Confining the equilibrium size of ¹A₁ in two electrons on charges 3/2, 1/2, 1/2 and 1/2 (regular tetrahedron)

Two electrons move in the continuum around fixed point charges: X(1), X(2), X(3) and X(4) form a regular tetrahedron of edge R. In atomic units Ĥ = h₁ + h₂ + 1/r₁₂ + C/R, with h = −∇²/2 − (3/2)/r_X(1) − (1/2)/r_X(2) − (1/2)/r_X(3) − (1/2)/r_X(4). Here C/R is the centres' exact repulsion, so C is 3·(1/4)/1 + 3·(3/4)/1 = 3. The point group is C3v, with X(1) at (0, 0, 0.41)R, X(2) at (0.58, 0, −0.41)R, X(3) at (−0.29, 0.50, −0.41)R and X(4) at (−0.29, −0.50, −0.41)R. E(R) is the lowest level in ¹A₁ (totally symmetric). Where is its minimum, with the shape held fixed?

Bounds are rounded outwards (lower ones down, upper ones up), and each chord's constant term comes from its rounded slope. Gaps and the percentage come from the printed numbers, and the gaps are rounded up.

At each size, h is replaced by certified lower bounds on its levels, and 1/r₁₂ by the smaller (Q r₁₂ Q)⁻¹ on a set Q of orbital pairs. That is Bazley's lower bound on E, and it also gives a ρ below the next level. A normalized ψ of K correlated Gaussians gives the upper bound λ, with residual r = (Ĥ − λ)ψ. For a shift c that makes Ĥ + c positive, (Ĥ − E)(Ĥ − ρ)/(Ĥ + c) ≥ 0. This weighted form of Temple's inequality puts E within the gap μ(ρ + c)/(ρ − λ) of λ, for a certified μ ≥ ⟨r|(Ĥ + c)⁻¹|r⟩, rounded up far enough to cover the rounding of λ. An uncertified scan with a small basis locates the well and guides the choice of sizes. At R = 2.11, where ρ = −1.001 and c = 5.979:

K | λ | weighted gap
8 | −1.527 | 0.0127·4.978/0.526 ≤ 0.121
16 | −1.5324 | 0.00222·4.978/0.5314 ≤ 0.0208
32 | −1.53332 | 0.000298·4.978/0.53232 ≤ 0.00279
64 | −1.533435 | 2.79×10⁻⁵·4.978/0.532435 ≤ 0.000261
128 | −1.5334456 | 3.63×10⁻⁶·4.978/0.5324456 ≤ 0.0000340
256 | −1.53344668 | 6.88×10⁻⁷·4.978/0.53244668 ≤ 0.00000644

The well's lowest upper bound is U = −1.53344668, at R = 2.11. Other sizes, each with its own c, can do with fewer Gaussians where they lie well above that:

R | Bazley | ρ | K | λ | weighted gap | best lower bound L | seconds
0.9 | −1.1294 | 0.086 | 8 | −1.0789 | 0.0121·5.953/1.1649 ≤ 0.0619 | −1.1294 | 4.3
1.5 | −1.5211 | −0.711 | 32 | −1.48927 | 0.000290·5.089/0.77827 ≤ 0.00190 | −1.49117 | 5.6
1.83 | −1.5601 | −0.895 | 64 | −1.527279 | 2.79×10⁻⁵·4.866/0.632279 ≤ 0.000215 | −1.527494 | 12
1.98 | −1.5651 | −0.957 | 128 | −1.5323253 | 3.83×10⁻⁶·4.928/0.5753253 ≤ 0.0000329 | −1.5323582 | 32
2.05 | −1.5656 | −0.981 | 256 | −1.53322578 | 5.08×10⁻⁷·4.956/0.55222578 ≤ 0.00000456 | −1.53323034 | 110
2.082 | −1.5656 | −0.992 | 256 | −1.53340030 | 6.30×10⁻⁷·4.768/0.54140030 ≤ 0.00000555 | −1.53340585 | 110
2.096 | −1.5656 | −0.996 | 256 | −1.53343539 | 4.09×10⁻⁷·4.773/0.53743539 ≤ 0.00000364 | −1.53343903 | 130
2.11 | −1.5657 | −1.001 | 256 | −1.53344668 | 6.88×10⁻⁷·4.978/0.53244668 ≤ 0.00000644 | −1.53345312 | 140
2.125 | −1.5656 | −1.005 | 256 | −1.53343378 | 6.77×10⁻⁷·4.784/0.52843378 ≤ 0.00000613 | −1.53343991 | 120
2.139 | −1.5656 | −1.009 | 256 | −1.53339943 | 4.09×10⁻⁷·4.789/0.52439943 ≤ 0.00000374 | −1.53340317 | 110
2.17 | −1.5652 | −1.018 | 256 | −1.53325095 | 5.76×10⁻⁷·4.8/0.51525095 ≤ 0.00000537 | −1.53325632 | 130
2.24 | −1.5645 | −1.037 | 128 | −1.5325904 | 3.23×10⁻⁶·4.824/0.4955904 ≤ 0.0000315 | −1.5326219 | 33
2.38 | −1.5621 | −1.073 | 64 | −1.530220 | 2.80×10⁻⁵·4.867/0.457220 ≤ 0.000299 | −1.530519 | 9.8
2.65 | −1.5567 | −1.127 | 64 | −1.523396 | 2.66×10⁻⁵·4.941/0.396396 ≤ 0.000332 | −1.523728 | 9.8
3.2 | −1.5446 | −1.207 | 64 | −1.507378 | 2.30×10⁻⁵·4.856/0.300378 ≤ 0.000372 | −1.507750 | 12
4.2 | −1.5258 | −1.268 | 32 | −1.48531 | 0.000223·5.018/0.21731 ≤ 0.00515 | −1.49046 | 6.3
5.9 | −1.5154 | −1.289 | 32 | −1.47052 | 0.000141·5.203/0.18152 ≤ 0.00405 | −1.47457 | 6.4
8.5 | −1.5142 | −1.278 | 32 | −1.46632 | 5.48×10⁻⁵·5.37/0.18832 ≤ 0.00157 | −1.46789 | 6.7

Scaling lengths by R turns R²Ĥ into a kinetic energy plus R times a fixed potential, so R²E is concave and lies above its chords. Between sizes a and b, R²(E − U) is therefore at least its own chord less |U|(R − a)(b − R). Give each size with L > U the reach w = R√((L − U)/|U|), rounded down. By Cauchy–Schwarz, E stays above U between two sizes whose reaches add up to more than the step between them:

R | L − U | w | w + next w, against the step
0.9 | 0.40404668 | 0.461 | 0.71 > 0.6
1.5 | 0.04227668 | 0.249 | 0.363 > 0.33
1.83 | 0.00595268 | 0.114 | 0.1667 > 0.15
1.98 | 0.00108848 | 0.0527 | 0.077 > 0.07
2.05 | 0.00021634 | 0.0243 | 0.035 > 0.032
2.082 | 0.00004083 | 0.0107 | 0.01538 > 0.014
2.096 | 0.00000765 | 0.00468 | —
2.11 | −0.00000644 | no reach | —
2.125 | 0.00000677 | 0.00446 | 0.01576 > 0.014
2.139 | 0.00004351 | 0.0113 | 0.0354 > 0.031
2.17 | 0.00019036 | 0.0241 | 0.076 > 0.07
2.24 | 0.00082478 | 0.0519 | 0.1549 > 0.14
2.38 | 0.00292768 | 0.103 | 0.313 > 0.27
2.65 | 0.00971868 | 0.21 | 0.624 > 0.55
3.2 | 0.02569668 | 0.414 | 1.117 > 1
4.2 | 0.04298668 | 0.703 | 1.853 > 1.7
5.9 | 0.05887668 | 1.15 | 2.9 > 2.6
8.5 | 0.06555668 | 1.75 | —

For small R, uniting the centres and dropping the electrons' repulsion (1s², charge 3) gives E ≥ −9 + 3/R, which is at least −1.50 up to R = 0.4. Its reach there is 0.059, and 0.52 > 0.5 joins it to R = 0.9. Over R ≤ 8.5, then, E is lowest between R = 2.096 and 2.125 (±0.69%), which proves a local minimum. The chords there, rounded down to R²E ≥ 6.79111772 − 6.45412529R and 6.86722947 − 6.49019721R, keep E above −1.5334639 and −1.5334663, so that minimum is in [−1.5334663, −1.53344668]. Reaching R = 8.5 from there costs at least 0.06555668. Bazley's bounds alone first exceed U at R = 1.5 and 4.2, going outwards.